Temple's inequality for a cosh-type well in three-dimensional hyperbolic space

(a) A particle in three-dimensional hyperbolic space of curvature −1 has H = −∇² + V with V = (1/2) cosh²r − 4 sech²r (ħ²/2m = 1), where r is the distance from a fixed point. E₀ is its lowest energy. Enclose E₀ from the mean and variance of H in simple states, with a proved bound on the next level.
(b) As in (a), with V = (1/2) cosh²r − 8 sech²r.

Bounds are rounded outwards (lower ones down, upper ones up), and energy variances are rounded up. Gaps and percentages come from the rounded numbers as printed.

(a) The ground state has no node, so work among radial states. Here ∇²ψ = ψ″ + 2ψ′ coth r, with weight sinh²r. Put y = sech²r ∈ (0, 1], so that y′ = −2y tanh r, tanh²r = 1 − y and V = 1/(2y) − 4y.

Let E₁ be the next level in this sector. The Pöschl–Teller potential V₀ = −20y has levels eₙ = 1 − (3 − 2n)² for n < 3/2, and a continuum from 1. Since
  y(V − V₀ − 28/5) = 1/2 − 28y/5 + 16y² = 16(y − 7/40)² + 1/100 ≥ 0
min–max gives E₁ ≥ 28/5.

If E₁ ≥ ρ, then (H − E₀)(H − ρ) ≥ 0, so a state of mean energy η < ρ and variance σ² gives Temple's bounds η − σ²/(ρ − η) ≤ E₀ ≤ η. Take ρ = 28/5.

For ψ = φ = (sech r)^(7/2), (H + 21/4)ψ = (1/(2y) + 47y/4)φ. Averaging over the normalized φ², ⟨yⁿ⁺¹⟩/⟨yⁿ⟩ = (2n + 5)/(2(n + 4)), so ⟨1/y²⟩ = 8, ⟨1/y⟩ = 2, ⟨y⟩ = 5/8 and ⟨y²⟩ = 7/16. Then
  (ψ, (H + 21/4)ψ) = ⟨1/(2y) + 47y/4⟩ = 1 + 235/32 = 267/32
  ‖(H + 21/4)ψ‖² = ⟨1/(4y²) + 47/4 + 2209y²/16⟩ = 2 + 47/4 + 15463/256 = 18983/256
so η = −21/4 + 267/32 = 99/32 and σ² = 18983/256 − (267/32)² = 4643/1024. Thus E₀ ≥ 99/32 − (4643/1024)/(28/5 − 99/32) = 4121/3208 > 1.28.

For ψ = (1 − y/2)φ with φ = sech⁴r, (H − 3)ψ = (1/(2y) − 45/4 + 59y/2 − 19y²)φ. Averaging over the normalized φ², ⟨yⁿ⁺¹⟩/⟨yⁿ⟩ = 2(n + 3)/(2n + 9), so ⟨1/y²⟩ = 35/8, ⟨1/y⟩ = 7/4, ⟨y⟩ = 2/3, ⟨y²⟩ = 16/33, ⟨y³⟩ = 160/429 and ⟨y⁴⟩ = 128/429. Then
  ‖ψ‖² = ⟨1 − y + y²/4⟩ = 1 − 2/3 + 4/33 = 5/11
  (ψ, (H − 3)ψ) = ⟨1/(2y) − 23/2 + 281y/8 − 135y²/4 + 19y³/2⟩ = 7/8 − 23/2 + 281/12 − 180/11 + 1520/429 = −3/104
  ‖(H − 3)ψ‖² = ⟨1/(4y²) − 45/(4y) + 2497/16 − 2731y/4 + 5191y²/4 − 1121y³ + 361y⁴⟩ = 35/32 − 315/16 + 2497/16 − 2731/6 + 20764/33 − 179360/429 + 46208/429 = 5201/4576
so η = 3 + (−3/104)/(5/11) = 1527/520 and σ² = (5201/4576)/(5/11) − (33/520)² < 2.5. Thus E₀ ≥ 1527/520 − 2.5/(28/5 − 1527/520) > 1.99.

So 1.99 ≤ E₀ ≤ 2.94, a gap of 16% of the zero-point energy (6.11). Numerically (uncertified) E₀ ≈ 2.611. On the same scale the lower bounds 1.28 and 1.99 miss it by 22% and 10%, and the upper bounds 3.10 and 2.94 by 8.0% and 5.4%. Weinstein's η − σ, which is first order in σ, gives only E₀ ≥ 1.35 for the last state.

(b) Put y = sech²r ∈ (0, 1], so that y′ = −2y tanh r, tanh²r = 1 − y and V = 1/(2y) − 8y.

The Pöschl–Teller potential V₀ = −20y has levels eₙ = 1 − (3 − 2n)² for n < 3/2, and a continuum from 1. Since
  y(V − V₀ − 24/5) = 1/2 − 24y/5 + 12y² = 12(y − 1/5)² + 1/50 ≥ 0
min–max gives E₁ ≥ 24/5.

Take ρ = 24/5.

For ψ = φ = (sech r)^(7/2), (H + 21/4)ψ = (1/(2y) + 31y/4)φ. Averaging over the normalized φ², ⟨yⁿ⁺¹⟩/⟨yⁿ⟩ = (2n + 5)/(2(n + 4)), so ⟨1/y²⟩ = 8, ⟨1/y⟩ = 2, ⟨y⟩ = 5/8 and ⟨y²⟩ = 7/16. Then
  (ψ, (H + 21/4)ψ) = ⟨1/(2y) + 31y/4⟩ = 1 + 155/32 = 187/32
  ‖(H + 21/4)ψ‖² = ⟨1/(4y²) + 31/4 + 961y²/16⟩ = 2 + 31/4 + 6727/256 = 9223/256
so η = −21/4 + 187/32 = 19/32 and σ² = 9223/256 − (187/32)² = 1923/1024. Thus E₀ ≥ 19/32 − (1923/1024)/(24/5 − 19/32) = 793/5384 > 0.147.

For ψ = (1 − y/2)φ with φ = sech⁴r, (H − 1)ψ = (1/(2y) − 37/4 + 49y/2 − 17y²)φ. Averaging over the normalized φ², ⟨yⁿ⁺¹⟩/⟨yⁿ⟩ = 2(n + 3)/(2n + 9), so ⟨1/y²⟩ = 35/8, ⟨1/y⟩ = 7/4, ⟨y⟩ = 2/3, ⟨y²⟩ = 16/33, ⟨y³⟩ = 160/429 and ⟨y⁴⟩ = 128/429. Then
  ‖ψ‖² = ⟨1 − y + y²/4⟩ = 1 − 2/3 + 4/33 = 5/11
  (ψ, (H − 1)ψ) = ⟨1/(2y) − 19/2 + 233y/8 − 117y²/4 + 17y³/2⟩ = 7/8 − 19/2 + 233/12 − 156/11 + 1360/429 = −755/3432
  ‖(H − 1)ψ‖² = ⟨1/(4y²) − 37/(4y) + 1761/16 − 1881y/4 + 3659y²/4 − 833y³ + 289y⁴⟩ = 35/32 − 259/16 + 1761/16 − 627/2 + 14636/33 − 133280/429 + 36992/429 = 7363/13728
so η = 1 + (−755/3432)/(5/11) = 161/312 and σ² = (7363/13728)/(5/11) − (151/312)² < 0.946. Thus E₀ ≥ 161/312 − 0.946/(24/5 − 161/312) > 0.295.

So 0.295 ≤ E₀ ≤ 0.517, a gap of 2.8% of the zero-point energy (7.94). Numerically (uncertified) E₀ ≈ 0.4421. On the same scale the lower bounds 0.147 and 0.295 miss it by 3.7% and 1.9%, and the upper bounds 0.594 and 0.517 by 1.9% and 0.94%. Weinstein's η − σ, which is first order in σ, gives only E₀ ≥ −0.457 for the last state.